A moment hierarchy for spins 1/2 on an elongated pentagonal gyrobicupola

All 30 sites have spin s = 1/2. H = Σ J Sᵢ·Sⱼ over 60 bonds:
J = 1 on the path 1–2–…–10, the path 11–12–…–20, the path 21–22–…–25, the path 26–27–…–30, 1–10, 1–11, 1–21, 2–12, 2–21, 3–13, 3–22, 4–14, 4–22, 5–15, 5–23, 6–16, 6–23, 7–17, 7–24, 8–18, 8–24, 9–19, 9–25, 10–20, 10–25, 11–20, 11–30, 12–26, 13–26, 14–27, 15–27, 16–28, 17–28, 18–29, 19–29, 20–30, 21–25, 26–30
It has 1.1×10⁹ states and 20 site symmetries. Enclose its ground-state energy E₀.

Bounds are rounded outwards (lower ones down, upper ones up). Gaps and percentages come from the printed bounds.

Luttinger–Tisza. As a matrix, J + diag(μ) ⪰ 0 for μ = 3.01 on {1…20} and 2.41 on {21…30}. Then H + ½Σ μSᵢ² is a sum of squares, and E₀ ≥ −½Σ μ s(s+1) = −½(20×3.01×0.75 + 10×2.41×0.75) ≥ −31.613. With s² instead, unentangled states have ⟨H⟩ ≥ −10.538.

Or split H into solvable pieces and their symmetry images, and add up the minima. S(A) sums the spins on the sites A:
  0.5 S₁·S(2,10,11,21) ≥ −0.5×(1/2)×(2 + 1) = −0.75 [20 images]
  0.5 S₂₁·S(1,2,22,25) ≥ −0.5×(1/2)×(2 + 1) = −0.75 [10 images]
Pairs in several pieces get their full J: 2×0.5 = 1 on 1–2, 1–10, 1–11, 1–21, 21–22 (and pairs equivalent by symmetry). So E₀ ≥ −20×0.75 − 10×0.75 = −22.5. Luttinger–Tisza's optimum would make 0.5 S₁·S(2,10,11,21) ≈ −1.13, below its minimum.

Singlets on 1–21, 2–12, 3–22, 4–14, 5–23, 6–16, 7–24, 8–18, 9–25, 10–20, 11–30, 13–26, 15–27, 17–28, 19–29 give E₀ ≤ −15×0.75 = −11.25.

Matrix-product states of spin 0 keeping 10, 30, 100 and 300 multiplets (39 s) certify E₀ ≤ −15.956, −16.327, −16.430 and −16.442. From below, minimize ⟨H⟩ over moments that obey ⟨O†O⟩ ≥ 0 for O in a growing span of operators, and two commutator conditions that any ground state meets. Quadratics are Sᵢ·Sⱼ, Sᵢ×Sⱼ and the symmetric traceless tensors SᵢᵃSⱼᵇ. Gaps are relative to the best trial energy, −16.442:
  the identity and the 30 spins, which is Luttinger–Tisza with the best μ (30 moments, <0.1 s): E₀ ≥ −31.506, gap 92%
  + quadratics on the 60 bonds (318 moments, 0.3 s): E₀ ≥ −18.518, gap 13%
  + quadratics on 170 pairs within distance 2 (1800 moments, 6 s): E₀ ≥ −18.120, gap 10%
  + ⟨[H, Sᵢ·Sⱼ×Sₖ]⟩ = 0 on connected sites (1800 moments, 6 s): E₀ ≥ −18.098, gap 10%
  + ⟨[O†, [H, O]]⟩ ≥ 0 on bonds (1800 moments, 6 s): E₀ ≥ −17.826, gap 8.4%
So −0.5942 ≤ E₀/30 ≤ −0.5480. Entanglement gains at least −10.538 + 16.442 = 5.904, and the enclosure's width, 1.384, is 23% of that.

The quadratics gain 13.386 in reaching −18.120. That bound falls to −18.315 (1% of the gain lost) without Sᵢ·Sⱼ, falls to −18.599 (4% of the gain lost) without Sᵢ×Sⱼ and falls to −18.133 (under 1% of the gain lost) without the tensors.

Uncertified mean ⟨Sᵢ·Sⱼ⟩ in the last relaxation (trial state in brackets), for 140 of the 435 pairs:
  distance 1: −0.220 (−0.275) on 10 pairs like 1–2, −0.406 (−0.331) on 10 pairs like 1–10, −0.399 (−0.437) on 10 pairs like 1–11, −0.192 (−0.129) on 20 pairs like 1–21, −0.373 (−0.344) on 10 pairs like 21–22
  distance 2: 0.104 (0.106) on 20 pairs like 1–3, 0.182 (0.181) on 20 pairs like 1–12
  distance 3: −0.134 (−0.089) on 10 pairs like 1–4
  distance 4: 0.126 (0.060) on 20 pairs like 1–5
  distance 5: −0.131 (−0.059) on 10 pairs like 1–15
The pieces' gap of 37% arises as the trial state's unrounded correlations give 0.5 S₁·S(2,10,11,21) ≈ −0.59 against −0.75 and 0.5 S₂₁·S(1,2,22,25) ≈ −0.47 against −0.75.

With ⟨H⟩ at most the trial energy, quadratics and commutators certify that in any ground state ⟨Sᵢ·Sⱼ⟩, averaged over the 20 pairs like 1–21, is in [−0.361, −0.037], out of [−0.75, 0.25]. Likewise S(S+1) ≤ 18.1, so the total spin is at most 3.